Ising model on the breathing square lattice, with J₁, J₂, J₃, J₄ and J₆

The infinite breathing square lattice has sites (0,0), (3,0), (0,3), (3,3), repeated with periods (7,0) and (0,7), with metric R² = x² + y². Each site has a spin σ = ±1, and H = Σ J σᵢσⱼ, counting each pair once, with couplings labelled by symmetry class.

class | R² | example | pairs per site
1 | 9 | (0,0) to (3,0) | 1
2 | 16 | (−4,0) to (0,0) | 1
3 | 18 | (0,0) to (3,3) | 1/2
4 | 25 | (−4,0) to (0,3) | 1
6 | 49 | (0,0) to (7,0) | 2

Bound the ground-state energy per site, E₀, for (J₁, J₂, J₃, J₄, J₆) = (3, 3, −2, 2, −3), (3, −1, 1, 1, −1) and (−6, 1, 6, −5, 2).

With spatial averages C = ⟨σᵢσⱼ⟩, the energy per site is E = J₁C₁ + J₂C₂ + (1/2)J₃C₃ + J₄C₄ + 2J₆C₆. An inequality that holds in every state of a small cluster can be averaged over all the cluster's symmetry images. That makes it a linear constraint on these moments in any configuration, periodic or not. Below, a, b, c, … are the values on a cluster's sites, in order, and brackets give the classes of their pairs. Each step adds a constraint that the last optimum violates, and minimizes E again. The steps were picked from a wider search, with the final certificate known.

For (3, 3, −2, 2, −3), E = 3C₁ + 3C₂ − C₃ + 2C₄ − 6C₆. Term by term, E ≥ −15 at the moments (C₁, C₂, C₃, C₄, C₆) = (−1, −1, 1, −1, 1).
On the triangle a (−4,0), b (3,0), c (0,3) [bc in class 3; ac in 4; ab in 6], ⟨(a−b+c)²⟩ = 3 − 2C₃ + 2C₄ − 2C₆ ≥ 1, as the sum is odd, so L₁ = 1 − C₃ + C₄ − C₆ ≥ 0. It was −2 at the last optimum; now linear programming gives E ≥ −13 at (−1, −1, −1, −1, 1).
On the right triangle a (0,0), b (3,0), c (0,3) [ab, ac in 1; bc in 3], (a+b+c)² ≥ 1 gives L₂ = 1 + 2C₁ + C₃ ≥ 0. It was −2; now E ≥ −11 at (−1, −1, 1, 1, 1).
The certificate is E + 11 = 2L₁ + L₂ + (1 + C₁) + 3(1 + C₂) + 4(1 − C₆), in which no term is negative. From above, a search of periodic cells suggests σ = −1 only where x + y ≡ 3 mod 7 (4-site cell). Per cell 4 of 4, 4 of 4, 0 of 2, 0 of 4 and 0 of 8 pairs are antiparallel, which matches the optimum, so E₀ = −11.
Relative to the ordering energy (a uniformly random configuration’s energy minus this one’s), 11, the gap went 36%, 18%, 0, and dropping one constraint reopens it to 36% (L₁) or 18% (L₂). For general couplings the multipliers are J₄ on L₁, (J₃ + 2J₄)/2 on L₂, J₁ − J₃ − 2J₄ on (1 + C₁), J₂ on (1 + C₂) and −J₄ − 2J₆ on (1 − C₆). Varying J₄ alone, the proof holds for 1 ≤ J₄ ≤ 5/2.

For (3, −1, 1, 1, −1), E = 3C₁ − C₂ + (1/2)C₃ + C₄ − 2C₆. With L₁ and L₂, E ≥ −9/2 at (−1, 1, 1, 1, 1).
On (−4,0), (0,0), (3,0) [bc in 1; ab in 2; ac in 6], (b+c−a)² ≥ 1 gives L₃ = 1 + C₁ − C₂ − C₆ ≥ 0. It was −2; now E ≥ −7/2 at (0, 0, −1, −1, 1).
The certificate is E + 7/2 = L₁ + L₂ + L₃ + (1/2)(1 + C₃). Take σ = −1 only where y ≡ 0 mod 7 (4-site cell). Per cell 2 of 4, 2 of 4, 2 of 2, 4 of 4 and 0 of 8 pairs are antiparallel, which matches the optimum, so E₀ = −7/2.
Relative to the ordering energy, 7/2, the gap went 29%, 0, and dropping one constraint reopens it to 29% (L₁), 57% (L₂) or 29% (L₃). For general couplings the multipliers are J₂ − 2J₆ on L₁, (J₁ + J₂)/2 on L₂, −J₂ on L₃, (J₂ + J₃ − J₁ − 4J₆)/2 on (1 + C₃) and J₄ + 2J₆ − J₂ on (1 + C₄). Varying J₄ alone, the proof holds for J₄ ≥ 1.

For (−6, 1, 6, −5, 2), E = −6C₁ + C₂ + 3C₃ − 5C₄ + 4C₆. With L₁ to L₃, E ≥ −19 at (1, −1, −1, 1, −1).
On (−4,0), (0,0), (0,3) [bc in 1; ab in 2; ac in 4], (a+b−c)² ≥ 1 gives L₄ = 1 − C₁ + C₂ − C₄ ≥ 0. It was −2; now E ≥ −17 at (1, 1, −1, 1, −1).
On the sites of L₃, (a−b+c)² ≥ 1 gives L₅ = 1 − C₁ − C₂ + C₆ ≥ 0. It was −2; now E ≥ −12 at (0, 0, −1, 1, −1).
The certificate is E + 12 = (7/2)L₄ + (5/2)L₅ + 3(1 + C₃) + (3/2)(1 − C₄) + (3/2)(1 + C₆). Take σ = −1 only where 3x + y ≡ 0, 2, 3, 5 mod 14 (8-site cell). Per cell 4 of 8, 4 of 8, 4 of 4, 0 of 8 and 16 of 16 pairs are antiparallel, which matches the optimum, so E₀ = −12.
Relative to the ordering energy, 12, the gap went 58%, 42%, 0, and dropping one constraint reopens it to 58% (L₄) or 42% (L₅). As C₁ = −(1/2)L₄ − (1/2)L₅ + (1/2)(1 − C₄) + (1/2)(1 + C₆), any configuration within ε of E₀ has −(1/5)ε ≤ C₁ ≤ (1/3)ε.

The searches whose results were kept took 0.02 s, with candidate clusters and inequalities already listed.